Casimir bounds for Cr₈V₄ as a 12-site fragment of the simple cubic lattice

Sites 1, 2, 3, 4, 7, 8, 9, 10 are Cr³⁺ (s = 3/2); sites 5, 6, 11, 12 are V⁴⁺ (s = 1/2). H = Σ J Sᵢ·Sⱼ over 18 bonds (model values, cm⁻¹):
J = 60 on 5–6, 11–12
J = 20 on 5–7, 6–8, 9–11, 10–12
J = 6 on 1–2, 1–3, 1–7, 2–4, 2–8, 3–4, 3–9, 4–10, 7–8, 7–9, 8–10, 9–10
Bound E₀, the lowest of its 1,048,576 energies, by splitting H into solvable pieces.

Bounds, including those in the coupled state's steps, are rounded outwards (lower ones down, upper ones up). Gaps, the slack and its shares come from the printed numbers.

If H is a sum of pieces, E₀ is at least the sum of their lowest eigenvalues. S(A) sums the spins on the sites A, so S(A)² = Σ s(s+1) + 2Σ Sᵢ·Sⱼ. Two such spins of sizes a and b, coupled to c (written a ⊗ b → c), have S(A)·S(B) = [c(c+1) − a(a+1) − b(b+1)]/2. Images are under the 4 symmetries generated by (1 2)(3 4)(5 6)(7 8)(9 10)(11 12) and (1 3)(2 4)(5 11)(6 12)(7 9)(8 10).

Minimizing each bond, E₀ ≥ −12×6×(3/2)×(3/2 + 1) − 2×60×(1/2)×(1/2 + 1) − 4×20×(1/2)×(3/2 + 1) = −460. That would need S₇·S(1,5,8,9) = −3×3.75 − 1.25 = −12.5, below its minimum −9.

A star is a site with some of its neighbours. A linear program shares the couplings among stars:
  3 S₇·S(1,5,8,9) ≥ −3×(3/2)×(5 + 1) = −27; likewise S₈·S(2,6,7,10), S₉·S(3,7,10,11) and S₁₀·S(4,8,9,12)
  3 S₁·S(2,3,7) ≥ −3×(3/2)×(9/2 + 1) = −24.75; likewise S₂·S(1,4,8), S₃·S(1,4,9) and S₄·S(2,3,10)
  17 S₅·S(6,7) ≥ −17×(1/2)×(2 + 1) = −25.5; likewise S₆·S(5,8), S₁₁·S(9,12) and S₁₂·S(10,11)
  26 S₅·S₆ ≥ −26×(1/2)×(1/2 + 1) = −19.5; likewise S₁₁·S₁₂
Pairs in several pieces get their full J: 2×3 = 6 on 1–2, 1–3, 1–7, 7–8, 7–9; 26 + 2×17 = 60 on 5–6; 17 + 3 = 20 on 5–7 (and pairs equivalent by symmetry). So E₀ ≥ −4×27 − 4×24.75 − 4×25.5 − 2×19.5 = −348. Bicliques such as S(1,4)·S(2,3) gain nothing.

Any state's mean energy bounds E₀ from above. A collinear state with 2, 3, 6, 7, 10, 11 down satisfies every bond and gives −6×15 − 12×13.5 = −252. In a coupled state Sᵢ acts as gᵢS(A) (projection theorem), with g = 1 at first. Joining A to B adds the energy K times the product S(A)·S(B), where K = Σ J gᵢgⱼ over the bonds between them:
  Align S(1,4) to 3: g = 1/2.
  Align S(3,7) to 3: g = 1/2.
  Align S(5,8) to 2: g = 1/4 for s = 1/2 and 3/4 for s = 3/2.
  Align S(10,11) to 2: g = 1/4 for s = 1/2 and 3/4 for s = 3/2.
  S(5,8) with S₆, 2 ⊗ 1/2 → 3/2: product (3.75 − 6 − 0.75)/2 = −1.5, K = 60×(1/4) + 20×(3/4) = 30, energy −45; g scales by (6 − 1.5)/3.75 = 6/5 and −1/5.
  S(1,4) with S(5,6,8), 3 ⊗ 3/2 → 9/2: product (24.75 − 12 − 3.75)/2 = 4.5, K = 0, energy 0; g scales by (12 + 4.5)/24.75 = 2/3 and 1/3.
  S(10,11) with S₁₂, 2 ⊗ 1/2 → 3/2: product (3.75 − 6 − 0.75)/2 = −1.5, K = 20×(3/4) + 60×(1/4) = 30, energy −45; g scales by (6 − 1.5)/3.75 = 6/5 and −1/5.
  S(3,7) with S(10,11,12), 3 ⊗ 3/2 → 9/2: product (24.75 − 12 − 3.75)/2 = 4.5, K = 0, energy 0; g scales by (12 + 4.5)/24.75 = 2/3 and 1/3.
  S(3,7,10,11,12) with S₉, 9/2 ⊗ 3/2 → 3: product (12 − 24.75 − 3.75)/2 = −8.25, K = 2×6×(1/3) + 6×(3/10) + 20×(1/10) = 7.8, energy −64.35; g scales by (24.75 − 8.25)/12 = 11/8 and −3/8.
  S(1,4,5,6,8) with S₂, 9/2 ⊗ 3/2 → 3: product (12 − 24.75 − 3.75)/2 = −8.25, K = 2×6×(1/3) + 6×(3/10) = 5.8, energy −47.85; g scales by (24.75 − 8.25)/12 = 11/8 and −3/8.
  S(1,2,4,5,6,8) with S(3,7,9,10,11,12), 3 ⊗ 3 → 0: product (0 − 12 − 12)/2 = −12, K = 3×6×(11/24)×(11/24) + 2×6×(33/80)×(11/24) + 20×(11/80)×(11/24) + 6×(33/80)×(33/80) > 8.3313, energy < −99.97.
So E₀ ≤ −2×45 − 64.35 − 47.85 − 99.97 = −302.17, with S = 0.

method | certified E₀ | relative gap to −321.37
18 bonds | ≥ −460.00 | 43%
+ 64 stars | ≥ −348.00 | 8.3%
+ 8 bicliques | ≥ −348.00 | 8.3%
+ mixtures of S(A)², S(B)², S(A)·S(B) on pairs, ≤ 6 connected sites, stars or bicliques (0.3 s) | ≥ −348.00 | 8.3%
SDP, ⟨O†O⟩ ≥ 0 for O linear in the spins (21 moments, <0.1 s) | ≥ −494.17 | 54%
SDP, O quadratic (546 moments, 0.6 s) | ≥ −322.19 | 0.26%
collinear | ≤ −252.00 | 22%
coupled | ≤ −302.17 | 6.0%
matrix-product state (80 multiplets kept, S = 0, 1 s) | ≤ −321.37 | 0

Uncertified ⟨Sᵢ·Sⱼ⟩, averaged over images, in the matrix-product state (coupled state in brackets): −2.73 (−2.64) on 1–2, −2.71 (−2.64) on 1–3, −2.59 (−2.50) on 1–7, −0.54 (−0.38) on 5–6, −0.85 (−0.96) on 5–7, −2.65 (−2.37) on 7–8, −2.49 (−2.40) on 7–9. The last split's slack, −321.37 + 348 = 26.63, divides among its pieces by how far their means in that state (from unrounded correlations) exceed their minima:
piece | mean | minimum | share with images
26 S₅·S₆ | −13.95 | −19.5 | 42%
17 S₅·S(6,7) | −23.5 | −25.5 | 30%
3 S₇·S(1,5,8,9) | −25.74 | −27 | 19%
3 S₁·S(2,3,7) | −24.11 | −24.75 | 10%
Rounding makes the shares total 101%.